Handy–Bessis bounds for the potential 6x⁴ − 12x on −1 < x < 1

A particle is held in −1 < x < 1 by hard walls, where ψ = 0. It has H = p² + V, with V = 6x⁴ − 12x and ħ = 2m = 1. Bound the lowest level, E₀.

Bounds, including derived ones, are rounded outwards (lower ones down, upper ones up). Widths and widening factors come from the printed numbers.

The lowest state has no node, so μₜ = ∫xᵗψ dx are the moments of a positive measure. For a test function h, (H − E)h = R with
  R = −h″ + (6x⁴ − 12x − E)h.
At E = E₀, ∫Rψ dx = −σ₋h(−1) − σ₊h(1), where σ₋ = |ψ′| at x = −1 and σ₊ = |ψ′| at x = 1. Taking h = xᵗ gives
  6μₜ₊₄ − 12μₜ₊₁ − Eμₜ − t(t − 1)μₜ₋₂ + σ₋·(−1)ᵗ + σ₊ = 0
With μ₀ = 1, in terms of E, μ₁, μ₂, μ₃, μ₄ and μ₅,
  σ₊ = 0.5E + 6μ₁ + 0.5Eμ₁ + 6μ₂ − 3μ₄ − 3μ₅
  σ₋ = 0.5E + 6μ₁ − 0.5Eμ₁ − 6μ₂ − 3μ₄ + 3μ₅
  μ₆ = (2 − E − 12μ₁ + Eμ₂ + 12μ₃ + 6μ₄)/6
  μ₇ = (6μ₁ − Eμ₁ − 12μ₂ + Eμ₃ + 12μ₄ + 6μ₅)/6

Their Hankel matrix must be positive, also when weighted by 1 − x². For instance,
  μ₄μ₆ − μ₅² = (2μ₄ − Eμ₄ − 12μ₁μ₄ + Eμ₂μ₄ + 12μ₃μ₄ + 6μ₄² − 6μ₅²)/6 ≥ 0
Where that fails, some h has R > 0 and is not negative at a wall, which the integral above forbids at E₀. At E = −3.7,
  h = −x² + 1.04
  h″ = −2
  R = −6x⁶ + 6.24x⁴ + 12x³ − 3.7x² − 12.48x + 5.848
R is positive for −1 < x < 1, with minimum 0.13 at x ≈ 0.635. As h > 0 too, the local energy E + R/h exceeds E, and E₀ > −3.7 (Barta).
At E = 0.6,
  h = −x⁸ + 0.4x⁷ + 3x⁶ + x⁵ − 3.47x⁴ − 4.67x³ − 0.66x² + 3.26x + 2.142
  h″ = −56x⁶ + 16.8x⁵ + 90x⁴ + 20x³ − 41.64x² − 28.02x − 1.32
  R = −6x¹² + 2.4x¹¹ + 18x¹⁰ + 18x⁹ − 25.02x⁸ − 64.26x⁷ + 38.24x⁶ + 43.8x⁵ − 19.026x⁴ − 9.278x³ + 2.916x² + 0.36x + 0.0348
R is positive for −1 < x < 1, with minimum 0.014 at x ≈ 0.496. Also h > 0, so E₀ > 0.6.
At E = 1,
  h = −x⁶ − x⁵ + 1.7x⁴ + 3x³ + 0.6x² − 2.02x − 1.27
  h″ = −30x⁴ − 20x³ + 20.4x² + 18x + 1.2
  R = −6x¹⁰ − 6x⁹ + 10.2x⁸ + 30x⁷ + 16.6x⁶ − 31.52x⁵ − 15.32x⁴ + 9.8x³ + 3.24x² − 0.74x + 0.07
R is positive for −1 < x < 1, with minimum 0.036 at x ≈ 0.0873. Here h(−1) = 0.05 and h(1) = 0.01, and h changes sign at x ≈ −0.862 and just inside the wall. Kept only where h < 0, so that hR < 0, the test function is a trial state of energy below E, so E₀ < 1.
The table has the best bounds found as more moments are used, each with an exactly checked h. Diagonalization guides the search for E. The interval's width is relative to the first excitation energy, E₁ − E₀ ≈ 10.2.

moments up to | matrix size | E₀ | width | seconds
x⁴ | 3 | ≥ −7.2 | — | 0.03
x⁶ | 4 | ≥ −3.4 | — | 0.04
x⁸ | 5 | [−0.8, 5.3] | 0.60 | 0.05
x¹⁰ | 6 | [0.31, 0.91] | 0.059 | 0.05
x¹² | 7 | [0.62, 0.78] | 0.016 | 0.06
x¹⁴ | 8 | [0.675, 0.703] | 0.0027 | 0.07
x¹⁶ | 9 | [0.6872, 0.6886] | 1.4×10⁻⁴ | 0.1
x²⁰ | 11 | [0.688014, 0.688042] | 2.7×10⁻⁶ | 0.1
x²⁴ | 13 | [0.6880277, 0.6880279] | 2.0×10⁻⁸ | 0.2

With moments up to x¹⁰: leaving out the matrix weighted by 1 − x² widens the interval to [−4.1, 3.8], by a factor of 13.

E₀ is concave in the coefficient of x in V, with slope ⟨x⟩. The same method gives E₀ ≥ 0.376277 at −13 and E₀ ≥ 0.982895 at −11. The chords to E₀ ≤ 0.6880279 at −12 put ⟨x⟩ in [0.294, 0.312], and diagonalization gives 0.304.

Let E* be the lowest level for V = 3x⁴ − 12x. With test functions h,
  R = −h″ + (3x⁴ − 12x − E)h
  3μₜ₊₄ − 12μₜ₊₁ − Eμₜ − t(t − 1)μₜ₋₂ + σ₋·(−1)ᵗ + σ₊ = 0
  σ₊ = 0.5E + 6μ₁ + 0.5Eμ₁ + 6μ₂ − 1.5μ₄ − 1.5μ₅
  σ₋ = 0.5E + 6μ₁ − 0.5Eμ₁ − 6μ₂ − 1.5μ₄ + 1.5μ₅
  μ₆ = (2 − E − 12μ₁ + Eμ₂ + 12μ₃ + 3μ₄)/3
At E = 0.1,
  h = x⁶ + 2x⁵ − 3x⁴ − 5.7x³ − 0.5x² + 3.68x + 2.526
  h″ = 30x⁴ + 40x³ − 36x² − 34.2x − 1
  R = 3x¹⁰ + 6x⁹ − 9x⁸ − 29.1x⁷ − 25.6x⁶ + 46.84x⁵ + 46.278x⁴ − 33.43x³ − 8.11x² + 3.52x + 0.7474
R is positive for −1 < x < 1, with minimum 0.0092 at x ≈ 0.503. Also h > 0, so E* > 0.1.
At E = 0.7,
  h = −x⁶ − x⁵ + 2x⁴ + 3.3x³ + 0.4x² − 2.32x − 1.379
  h″ = −30x⁴ − 20x³ + 24x² + 19.8x + 0.8
  R = −3x¹⁰ − 3x⁹ + 6x⁸ + 21.9x⁷ + 13.9x⁶ − 30.26x⁵ − 15.137x⁴ + 12.89x³ + 3.56x² − 1.628x + 0.1653
R is positive for −1 < x < 1, with minimum 0.015 at x ≈ 0.740. Here h(−1) = 0.041 and h(1) = 0.001, and h changes sign at x ≈ −0.902 and just inside the wall, so E* < 0.7.
Moments up to x²⁴ put E* in [0.4862013, 0.4862015], and E* − E₀ in [−0.2018266, −0.2018262].